Quantum free energy of a uniaxial quartic trap at T = 1/2

With ħ and Boltzmann's constant 1, H = (p_x² + p_y² + p_z²)/2 + V on the whole of space, and V = (9/2)x² + (9/2)y² − 2z² + (x² + y² + z²)². Bound F = −T ln Z, where Z = tr e^(−H/T).

Bounds are rounded outwards (lower ones down, upper ones up), and the gaps between them come from the printed numbers, unless stated otherwise.

Expanded, V = x⁴ + 2x²y² + 2x²z² + y⁴ + 2y²z² + z⁴ + (9/2)x² + (9/2)y² − 2z².

Take a Gaussian state centred at 0 with covariances [1/7, 0, 0; 0, 1/7, 0; 0, 0, 3/7] in position and [44/25, 0, 0; 0, 44/25, 0; 0, 0, 19/25] in momentum. By Wick, ⟨x⁴⟩ = 3/49, ⟨x²y²⟩ = 1/49, ⟨x²z²⟩ = 3/49, ⟨y⁴⟩ = 3/49, ⟨y²z²⟩ = 3/49, ⟨z⁴⟩ = 27/49, ⟨x²⟩ = 1/7, ⟨y²⟩ = 1/7 and ⟨z²⟩ = 3/7, so ⟨H⟩ = 107/50 + 3/49 + 2/49 + 6/49 + 3/49 + 6/49 + 27/49 + 9/14 + 9/14 − 6/7 = 8643/2450. The covariances' product has eigenvalues (n + ½)² = 44/175, 44/175, 57/175, and those Bose occupations give the entropy S = Σ[(n + 1)ln(n + 1) − n ln n] ≈ 0.2820. Any state has ⟨H⟩ − TS ≥ F (Gibbs–Bogoliubov), so F ≤ 3.3868.

Oscillator states |n,m,l⟩ of frequencies 7/2, 7/2 and 3/2 have ⟨H⟩ = (6/49)n² + (8/49)nm + (8/21)nl + (6/49)m² + (8/21)ml + (2/3)l² + (2017/588)n + (2017/588)m + (13/28)l + 1345/392, whose lowest values are 3.431, 4.562, 6.984, 6.984, 7.026, 8.496, 8.496. By Peierls's inequality their Boltzmann factors sum to at most Z, so all those with n, m, l ≤ 9 together give F ≤ 3.3805.

From below, V = (69/10)x² + (69/10)y² + (2/5)z² − 36/25 + P with P = (x² + y² + z² − 6/5)² ≥ 0. Dropping P lowers every level, and leaves a harmonic well with floor −36/25 and ω² = 4/5, 69/5, 69/5. The floor plus Σ T ln(2 sinh(ω/2T)), about −1.4400 + 0.3558 + 1.8571 + 1.8571, gives F ≥ 2.6300.

Another split, picked for its gap in a larger basis, is V = (21/2)x² + (21/2)y² + 4z² − 9 + P with P = (x² + y² + z² − 3)². Now keep P, and let Π project on the harmonic well's states of few quanta. The levels of ΠHΠ bound F from above. Replacing P by the smaller PΠ(ΠPΠ)⁻¹ΠP (Bazley–Fox) bounds it from below, and changes only finitely many harmonic levels, so the rest sum exactly. Gaps are relative to the estimated mean energy above V's minimum, Δ ≈ 4.48.
quanta | states | F ≥ | F ≤ | gap/Δ | time
1 | 4 | 2.043 | 3.852 | 40% | <0.01 s
2 | 10 | 3.163 | 3.370 | 4.6% | <0.01 s
3 | 20 | 3.274 | 3.326 | 1.2% | 0.01 s
4 | 35 | 3.2883 | 3.2929 | 0.10% | 0.02 s
6 | 84 | 3.2889 | 3.2904 | 0.033% | 0.06 s
8 | 165 | 3.289184 | 3.289252 | 0.0015% | 0.2 s
11 | 364 | 3.2891944 | 3.2891997 | 0.00012% | 1 s
14 | 680 | 3.2891949 | 3.2891953 | 8.9×10⁻⁶% | 3 s
With 20 states the first levels lie in [3.33, 3.39], [4.39, 4.43], [6.00, 6.95], [6.92, 6.95], [6.92, 7.09], [7.87, 8.83], [7.87, 8.83]. With the first split, 84 states would leave an unrounded gap of 1.1% of Δ. That split's harmonic bound beats the first row's lower bound.

These are the bounds on F over a range of temperatures, with each simple method's parameters chosen anew.
T | harmonic: F ≥ | 680 states | Gaussian: F ≤ | Peierls: F ≤
1 | 2.172 | [2.955, 2.956] | 3.115 | 3.078
1/2 | 2.630 | [3.289, 3.290] | 3.387 | 3.381
1/4 | 2.746 | [3.345, 3.346] | 3.418 | 3.418
1/8 | 2.766 | [3.348, 3.349] | 3.418 | 3.419